Charge transfer with five strictly correlated electrons on 9 sites of a triangular lattice

A finite lattice model has five electrons, at most one per site. Along two unit vectors at 60°, the sites are A (0,0), B (1,0), C (5,0), D (6,0), E (5,1), F (4,2), G (5,2), H (3,3), J (4,3):

  A B       C D
             E
            F G
           H J

The Coulomb pair energy 60/r is rounded to w = 60, 35, 30, 23, 20, 15, 14, 13, 12, 12, 11, 11, 10, 10, 10 at squared distances r² = 1, 3, 4, 7, 9, 16, 19, 21, 25, 27, 28, 31, 36, 37, 39. For 0 ≤ x ≤ 0.9 the mean occupations are ρ = A 0.9, B 1 − x, C 0.8, D 0.8, E 0.6, F 0.3, G 0.3, H 0.2, J 0.1 + x. A plan is a mixture of configurations (lists of occupied sites) with these means, and V(x) is the least mean repulsion of any plan.

The pair energies are
   B  C  D  E  F  G  H  J
A 60 12 10 11 11 10 12 10
B    15 12 13 14 11 14 12
C       60 60 35 30 23 23
D          60 30 35 20 23
E             60 60 30 35
F                60 60 60
G                   35 60
H                      60

Lower bounds. For a potential u on the sites, let c be the least of repulsion minus summed u over the 126 configurations. Averaging over a plan gives V(x) ≥ c + Σ u_i ρ_i(x), a line of slope u_J − u_B. Each u below is optimal at the stated x, and a configuration that attains c is in brackets.
1. At x = 0, u = (6, 15, 71, 66, 93, 39, 35, 0, 4) has c = 313 − 251 = 62 (ABCDE) and Σuρ = 208.4 − 11x, so V ≥ 270.4 − 11x.
2. At x = 0.9, u = (0, 8, 66, 61, 99, 69, 68, 33, 61) has c = 251 − 234 = 17 (ABCEJ) and Σuρ = 222.8 + 53x, so V ≥ 239.8 + 53x.
3. Lines 1 and 2 cross at x ≈ 0.48, where u = (0, 8, 66, 61, 88, 58, 42, 12, 23) has c = 259 − 193 = 66 (ABCDF) and Σuρ = 197.1 + 15x, so V ≥ 263.1 + 15x.
4. Lines 1 and 3 cross at x ≈ 0.28, where u = (0, 8, 66, 61, 88, 41, 37, 0, 6) has c = 259 − 176 = 83 (ABCDF) and Σuρ = 186.4 − 2x, so V ≥ 269.4 − 2x.
5. Lines 2 and 3 cross at x ≈ 0.61, where u = (0, 8, 66, 61, 97, 67, 66, 21, 47) has c = 251 − 218 = 33 (ABCEJ) and Σuρ = 216.6 + 39x, so V ≥ 249.6 + 39x.
6. Lines 1 and 4 cross at x ≈ 0.11, where u = (0, 9, 67, 62, 89, 41, 37, 0, 6) has c = 259 − 179 = 80 (ABCDF) and Σuρ = 189.6 − 3x, so V ≥ 269.6 − 3x.
7. Lines 3 and 4 cross at x ≈ 0.37, where u = (0, 8, 66, 61, 88, 46, 42, 0, 11) has c = 259 − 181 = 78 (ABCDF) and Σuρ = 189.9 + 3x, so V ≥ 267.9 + 3x.
8. Lines 3 and 5 cross at x ≈ 0.56, where u = (0, 8, 66, 61, 97, 67, 51, 21, 32) has c = 251 − 203 = 48 (ABCEJ) and Σuρ = 210.6 + 24x, so V ≥ 258.6 + 24x.

Upper bounds. At both ends, and wherever the highest line changes, a plan attains it:
x = 0: 0.2 ABCDF + 0.2 ABCDG + 0.1 ABCDE + 0.1 ABCEG + 0.1 ABCEJ + 0.1 ABDEF + 0.1 ABDEH + 0.1 BCDEH costs 0.2·259 + 0.2·255 + 0.1·313 + 0.1·282 + 0.1·251 + 0.1·281 + 0.1·242 + 0.1·307 = 270.4.
Lines 1 and 6, x = 0.8/8 = 0.1: 0.3 ABCDG + 0.2 ABCEJ + 0.2 ABDEF + 0.1 ABCDF + 0.1 ACDEH + 0.1 BCDEH costs 0.3·255 + 0.2·251 + 0.2·281 + 0.1·259 + 0.1·298 + 0.1·307 = 269.3.
Lines 6 and 4, x = 0.2: 0.2 ABCDG + 0.2 ABCEJ + 0.2 ABDEF + 0.1 ABCDF + 0.1 ACDEH + 0.1 ACDEJ + 0.1 BCDGH costs 0.2·255 + 0.2·251 + 0.2·281 + 0.1·259 + 0.1·298 + 0.1·304 + 0.1·255 = 269.
Lines 4 and 7, x = 1.5/5 = 0.3: 0.2 ABCEJ + 0.2 ABDEF + 0.2 ACDEJ + 0.1 ABCDF + 0.1 ABCDG + 0.1 ACDGH + 0.1 BCDGH costs 0.2·251 + 0.2·281 + 0.2·304 + 0.1·259 + 0.1·255 + 0.1·247 + 0.1·255 = 268.8.
Lines 7 and 3, x = 4.8/12 = 0.4: 0.2 ABCEJ + 0.2 ACDEJ + 0.1 ABCDF + 0.1 ABDEF + 0.1 ABDEJ + 0.1 ACDFG + 0.1 ACDGH + 0.1 BCDGH costs 0.2·251 + 0.2·304 + 0.1·259 + 0.1·281 + 0.1·246 + 0.1·293 + 0.1·247 + 0.1·255 = 269.1.
Lines 3 and 8, x = 4.5/9 = 0.5: 0.2 ABCEJ + 0.2 ACDEJ + 0.1 ABDEF + 0.1 ABDEJ + 0.1 ACDFG + 0.1 ACDFJ + 0.1 ACDGH + 0.1 BCDGH costs 0.2·251 + 0.2·304 + 0.1·281 + 0.1·246 + 0.1·293 + 0.1·274 + 0.1·247 + 0.1·255 = 270.6.
Lines 8 and 5, x = 9/15 = 0.6: 0.2 ABDEJ + 0.2 ACDEJ + 0.2 ACDFJ + 0.1 ABCEJ + 0.1 ACDFG + 0.1 ACEGH + 0.1 BCDGH costs 0.2·246 + 0.2·304 + 0.2·274 + 0.1·251 + 0.1·293 + 0.1·283 + 0.1·255 = 273.
Lines 5 and 2, x = 9.8/14 = 0.7: 0.3 ACDFJ + 0.2 ABDEJ + 0.2 ACDEJ + 0.2 ACEGH + 0.1 BCDGJ costs 0.3·274 + 0.2·246 + 0.2·304 + 0.2·283 + 0.1·281 = 276.9.
x = 0.9: 0.3 ACDFJ + 0.2 ACDEJ + 0.2 ACEGJ + 0.1 ACDGJ + 0.1 ADEHJ + 0.1 BDEHJ costs 0.3·274 + 0.2·304 + 0.2·311 + 0.1·273 + 0.1·271 + 0.1·279 = 287.5.
Mixing neighbouring plans attains it in between, so V is exact throughout. Its greatest sag below its end-to-end chord is 9.3, and relative to that the largest gap was 55% with 2 lines, 16% with 3, 13% with 4 and 6.0% with 5 to 7.

At a kink two potentials are optimal, so their difference stops a combination of counts n from fluctuating:
x | slope | in every optimal plan
0.1 | −11 → −3 | 3n(FGJ) + 2n(H) − n(AB) = 1, and also n(ABH) = 2
0.2 | −3 → −2 | n(BCDE) = 3
0.3 | −2 → 3 | n(FGJ) = 1
0.4 | 3 → 15 | n(FHJ) = 1
0.5 | 15 → 24 | n(ABCD) = 3
0.6 | 24 → 39 | n(GJ) = 1
0.7 | 39 → 53 | 7n(J) + 6n(H) + n(EFG) = 8, and also n(HJ) = 1
For any bias b between 24 and 39, V(x) − bx is least at x = 0.6.